Temple's bound for H₅⁴⁺ as a piece of the face-centred cubic lattice

Nuclei 1–5, each of charge 1, are fixed at (0,0,1), (1,0,0), (2,0,1), (3,1,1) and (4,1,0), in units of 3/√2. An electron in ℝ³, at distances r₁, …, r₅ from them, has H = −½Δ − 1/r₁ − … − 1/r₅ in atomic units. We enclose its ground energy E from a trial function's mean ⟨H⟩ and variance σ².

Bounds are rounded outwards (lower ones down, upper ones up), and gaps come from the printed numbers. Each basis's ⟨H⟩ and Eckart's numerator are rounded up, and ρ and Eckart's denominator down.

The point group is C₁, and no two sites are equivalent. The distances, which the sums use unrounded, are
site | to 1 | to 2 | to 3 | to 4 | to 5 | others' charge/distance, summed | ⟨H⟩ in its 1s orbital
1 | 0 | 3 | 4.24 | 6.71 | 9 | 0.829 | −1.33
2 | 3 | 0 | 3 | 5.20 | 6.71 | 1.01 | −1.50
3 | 4.24 | 3 | 0 | 3 | 5.20 | 1.09 | −1.59
4 | 6.71 | 5.20 | 3 | 0 | 3 | 1.01 | −1.50
5 | 9 | 6.71 | 5.20 | 3 | 0 | 0.786 | −1.28

If ρ is at most the next level, then ⟨(H−E)(H−ρ)⟩ ≥ 0, so E ≥ ⟨H⟩ − σ²/(ρ − ⟨H⟩) once ⟨H⟩ < ρ. Birman–Schwinger with N Sturmian shells on each of the 5 sites and a bounded tail certifies these floors under the first three levels:
N | lowest | second | third | time
2 | −2.75 | −2.74 | −2.73 | 20 ms
4 | −1.85 | −1.78 | −1.71 | 50 ms
6 | −1.72 | −1.60 | −1.49 | 0.2 s
8 | −1.69 | −1.55 | −1.43 | 2.7 s
9 | −1.681 | −1.540 | −1.419 | 2.7 s
So take ρ = −1.54.

As a first trial function u, add up
2e^(−0.8r₁²);
e^(−0.1r₂²) + 5e^(−0.8r₂²);
2e^(−0.1r₃²) + 10e^(−0.8r₃²);
e^(−0.1r₄²) + 5e^(−0.8r₄²);
e^(−0.8r₅²).
With T = −½Δ and V = T − H, normalized u has ⟨T⟩ = 0.3840, ⟨V⟩ = 1.9797, ‖Tu‖² = 0.587, 2⟨Tu,Vu⟩ = 2.349 and ⟨V²⟩ = 4.669. So ⟨H⟩ is in [−1.5957, −1.5956] and σ² = ‖Hu‖² − ⟨H⟩² ≈ 0.587 − 2.349 + 4.669 − 2.546, from unrounded integrals, is at most 0.362, which gives E ≥ −1.5957 − 0.362/0.0556 ≥ −8.11.

Now give each site Gaussians with exponents 0.02×2.5ʲ, j = 0–31 for s, 1–10 for p, 1–6 for d and 2–4 for f; the interval integrals take 7.7 s. Temple uses the Ritz vector, and Lehmann's bound is Temple's maximized over the basis, which grows in j or in angular momentum, whichever gives the smaller σ². The split is the percentage of σ² within 0.12 of a site, from 0.12 to 1.2, and beyond 1.2 (uncertified).
basis | size | ⟨H⟩ | σ² ≤ | split | Temple | Lehmann | its gap/(−E)
s, j≤3 | 20 | −1.598 | 0.281 | 34/53/13 | −6.45 | −6.24 | 278%
s, j≤6 | 35 | −1.650 | 0.215 | 79/15/6 | −3.61 | −3.34 | 101%
s, j≤10 | 55 | −1.652 | 0.0584 | 69/10/21 | −2.18 | −2.15 | 30%
s, j≤15 | 80 | −1.652 | 0.0221 | 20/26/54 | −1.85 | −1.84 | 11%
sp, j≤15 | 230 | −1.6688 | 0.00550 | 73/7/20 | −1.712 | −1.711 | 2.5%
sp, j≤20 | 255 | −1.6688 | 0.00193 | 22/21/57 | −1.684 | −1.683 | 0.85%
spd, j≤20 | 405 | −1.66944 | 0.000571 | 72/9/19 | −1.6739 | −1.6737 | 0.26%
spd, j≤25 | 430 | −1.66944 | 0.000209 | 22/25/53 | −1.6711 | −1.6709 | 0.087%
spdf, j≤25 | 535 | −1.669472 | 6.16×10⁻⁵ | 70/12/18 | −1.66995 | −1.66990 | 0.026%
spdf, j≤31 | 565 | −1.669472 | 2.28×10⁻⁵ | 20/32/48 | −1.66965 | −1.66961 | 0.0083%
In the last row Temple's bound is 2.28×10⁻⁵/0.129 ≈ 0.00018 under ⟨H⟩, and beats the Sturmian floor −1.681.

Raising the top exponent from 4.9 to 191 divides σ² by 3.7 and lifts Temple's bound by 1.4, while the unrounded ⟨H⟩ moves by 0.002. A missing cusp costs variance in proportion to (charge × ψ)² at the site. The best ψ has |ψ| = 0.079 at {1}, |ψ| = 0.25 at {2}, |ψ| = 0.43 at {3}, |ψ| = 0.22 at {4} and |ψ| = 0.042 at {5}, which, counting every site, predicts shares of 2%, 20%, 61%, 16% and 1% (rounded to total 100%); within 0.12 of the sites, the row s, j≤6 has 2%, 20%, 62%, 16% and <1% (rounded to total 100%).

Leaving out some of the 565 functions moves the two unrounded bounds as follows:
left out | ⟨H⟩ rises by | Lehmann falls by
j>10 | 7.5×10⁻⁶ | 0.27
exponents up to 0.05 | 5.0×10⁻⁷ | 6.1×10⁻⁶
p | 0.0017 | 0.031
d | 0.00039 | 0.0072
f | 3.1×10⁻⁵ | 0.00096
those on {1} | 0.0014 | 0.0036
those on {2} | 0.012 | 0.013
those on {3} | 0.041 | 0.46
those on {4} | 0.0084 | 0.0077
those on {5} | 0.00040 | 0.0013

The second level's floor from N = 4, −1.78, is under E itself and can't serve as ρ. With ρ = −1.6 from N = 6, Temple's last gap would be 0.00033 in place of 0.00018. Lehmann's method with two levels under ρ = −1.42 gives E ≥ −1.66954. Its floor for the second level, with the second Ritz value, puts that level in [−1.52203, −1.52186], which is [0.14744, 0.14768] above E. By Eckart's inequality, at most (⟨H⟩ − E)/(ρ − E) ≤ 6.8×10⁻⁵/0.129 ≤ 0.00053 of the last Ritz vector's squared norm lies outside the true state. Altogether −1.66954 ≤ E ≤ −1.669472.